A ring of 13 squares around 1/3 of a flux quantum

A B C · ·
D ○ E · ·
F ○ G H I
J K L M ·

A flux f = 1/3 threads the hole ○, and the lettered unit squares are field-free, with Neumann walls. Bound the lowest eigenvalue λ₁ of the continuum magnetic Laplacian.

Bounds, including those on the difference between two levels, are rounded outwards (lower ones down, upper ones up). Gaps and that difference come from the printed bounds.

For an upper bound, let ψ have constant modulus, and let its phase change only across the strips from the hole to the outside: B, D, E, F and K of length 1; GHI of length 3. They add like resistors, to Σ1/length = 16/3, so λ₁ ≤ (2π/3)²/(13×16/3) ≤ 0.0633.

From below, split ψ into its means on the squares and a remainder, which costs at least π². That gives 1/λ₁ ≤ 1/a + 1/π², where a is the lowest level of the squares' graph Laplacian, with the phase 2π/3 on JK. Less 0.0329, that matrix has these Gaussian pivots:

square | neighbours | diagonal | pivot
A | B D | 1.9671 | 1.967
B | A C | 1.9671 | 1.459
C | B E | 1.9671 | 1.282
D | A F | 1.9671 | 1.187
E | C G | 1.9671 | 1.125
F | D J | 1.9671 | 1.078
G | E H L | 2.9671 | 2.039
H | G I M | 2.9671 | 2.477
I | H | 0.9671 | 0.563
J | F K | 1.9671 | 1.016
K | J L | 1.9671 | 0.983
L | G K M | 2.9671 | 1.386
M | H L | 1.9671 | 0.00032

All 13 are positive, so a > 0.0329 and λ₁ ≥ 0.0327. On Crouzeix–Raviart triangles of diameter h:

h | edges | Liu's bound | linear Ritz | gap/Ritz | time
1 | 90 | 0.0364 | 0.0456 | 20% | 20 ms
1/2 | 336 | 0.0386 | 0.0423 | 8.7% | 30 ms
1/4 | 1296 | 0.0396 | 0.0411 | 3.6% | 60 ms
1/8 | 5088 | 0.04002 | 0.04059 | 1.4% | 0.2 s

Given Liu's bound on a higher level, Lehmann–Goerisch with quartic elements encloses two.

f | graph bound | given | λ₁ | λ₂ | strips' bound
1/10 | 0.00309 | λ₃ ≥ 0.485 | 0.003800 to 0.003801 | 0.2613 to 0.2614 | 3π²/5200 ≤ 0.00570
1/5 | 0.0121 | λ₃ ≥ 0.511 | 0.01503 to 0.01504 | 0.2266 to 0.2267 | 3π²/1300 ≤ 0.0228
3/10 | 0.0269 | λ₃ ≥ 0.535 | 0.03306 to 0.03307 | 0.1856 to 0.1857 | 27π²/5200 ≤ 0.0513
1/3 | 0.0327 | λ₃ ≥ 0.542 | 0.04029 to 0.04031 | 0.1721 to 0.1722 | π²/156 ≤ 0.0633
2/5 | 0.0451 | λ₃ ≥ 0.552 | 0.05561 to 0.05562 | 0.1474 to 0.1475 | 3π²/325 ≤ 0.0912
9/20 | 0.0536 | λ₃ ≥ 0.557 | 0.06586 to 0.06587 | 0.1330 to 0.1331 | 243π²/20800 ≤ 0.116
1/2 | 0.0573 | λ₃ ≥ 0.558 | 0.07050 to 0.07052 | 0.1270 to 0.1271 | 3π²/208 ≤ 0.143

At f = 1/2 they avoid crossing by 0.0564 to 0.0566, and the lower quartic state has these probabilities, in percent and uncertified:

 0.5  2.4  5.4    ·    ·
 0.1    ○  8.6    ·    ·
 1.9    ○ 11.7 14.3 16.3
 4.7  8.0 11.9 14.2    ·